Alignment of ZnBr₂ in 5 GW/cm²

Treat ZnBr₂ as a rigid linear rotor with B = 0.6369 GHz. A nonresonant laser of 5 GW/cm², polarized linearly, acts on its polarizability anisotropy of 7.1 Å³ (B3LYP/def2-TZVPPD). The coupling is 0.3163 GHz per Å³·GW/cm². In units of B, rounded, with constants dropped and nuclear spin ignored,

H = J² − 17.6 cos²θ,

where θ is the angle between axis and field. The angular momentum J has projection M = 0 on the field. Bound the lowest energy E in this sector, and its ⟨cos²θ⟩. All claims are about this model, not about experiment.

Bounds, including derived ones and the tabulated min U and max U, are rounded outwards (lower ones down, upper ones up). Slacks come from the printed numbers.

Put c = cos θ and write the state's θ dependence as f(c). Then H takes f to −(1 − c²)f″ + 2cf′ + (−17.6c²)f. Dropping the derivatives gives E ≥ −17.60, from c = −1. The field-free state f = 1 has ⟨c⟩ = 0 and ⟨c²⟩ = 1/3, so E ≤ −5.866.

For f = exp(∫W dc) the local energy is

U = −17.6c² + 2cW − (1 − c²)(W′ + W²),

and Barta's inequalities put E between its least and greatest values on [−1, 1]. The least is concave in W, so finding a good polynomial W is a convex problem.

W = 3.6c gives U = −3.6 − 19.76c² + 12.96c⁴, with minima −11.132 at c = ±0.87.

W = 5.26c − 1.758c³ gives U ≈ −5.26 − 24.2136c² + 37.3718c⁴ − 21.5847c⁶ + 3.0906c⁸, with minima −10.596 at c = ±0.78 and −10.596 at c = ±1.

W = 6.727c − 5c³ + 1.89c⁵ gives U ≈ −6.727 − 27.67153c² + 78.07253c⁴ − 104.46806c⁶ + 69.32806c⁸ − 22.4721c¹⁰ + 3.5721c¹², with minima −10.4338 at c = ±0.65 and −10.4355 at c = ±0.94.

In the table, Ritz's upper bound uses a polynomial f of one degree more than W. Degree 25 gives E ≤ −10.33954980, which is 4.47 below the field-free state's energy. Slack is the distance from min U up to that bound, relative to 4.47. The moments are those of the dual optimum, an uncertified distribution on the lowest points of U.

degree of W | min U | slack | max U | Ritz | ⟨c²⟩ | time
1 | −11.14 | 18% | −3.6 | −9.95 | 0.765 | 40 ms
3 | −10.60 | 5.8% | −5.2 | −10.3310 | 0.752 | 70 ms
5 | −10.436 | 2.2% | −6.7 | −10.339496 | 0.751 | 80 ms
7 | −10.386 | 1.0% | −7.7 | −10.33954967 | 0.751 | 100 ms
9 | −10.361 | 0.48% | −8.7 | −10.33954980 | 0.751 | 200 ms
11 | −10.351 | 0.26% | −9.37 | −10.33954980 | 0.751 | 200 ms

The state of degree 25 has ⟨c²⟩ = 0.750. Altogether −10.351 ≤ E ≤ −10.33954980, or about −6.585 GHz for ZnBr₂. Ritz's bound is at least as close as Barta's in every row.

E is concave in the coupling x = 17.6 of cos²θ, with slope −⟨cos²θ⟩. Lower bounds on either side (each from its own W), with the Ritz bound at x (rounded up), therefore enclose the slope. W of degree 1 gives E ≥ −4 at x = 7.6 and E ≥ −19.1 at 27.6, so (−4 + 10.3)/10 ≤ ⟨cos²θ⟩ ≤ (−10.3 + 19.1)/10, or 0.63 ≤ ⟨cos²θ⟩ ≤ 0.88. W of degree 3 gives E ≥ −3.7 at x = 7.6 and E ≥ −18.5 at 27.6, so (−3.7 + 10.3)/10 ≤ ⟨cos²θ⟩ ≤ (−10.3 + 18.5)/10, or 0.66 ≤ ⟨cos²θ⟩ ≤ 0.82. W of degree 11 gives E ≥ −9.604 at x = 16.6 and E ≥ −11.106 at 18.6, so (−9.604 + 10.339)/1 ≤ ⟨cos²θ⟩ ≤ (−10.339 + 11.106)/1, or 0.735 ≤ ⟨cos²θ⟩ ≤ 0.767.

Gaps and ratios use the printed bounds unless stated. Intermediate decimals and uncertified values are each rounded from full precision. The final lower bound is the table's at degree 11.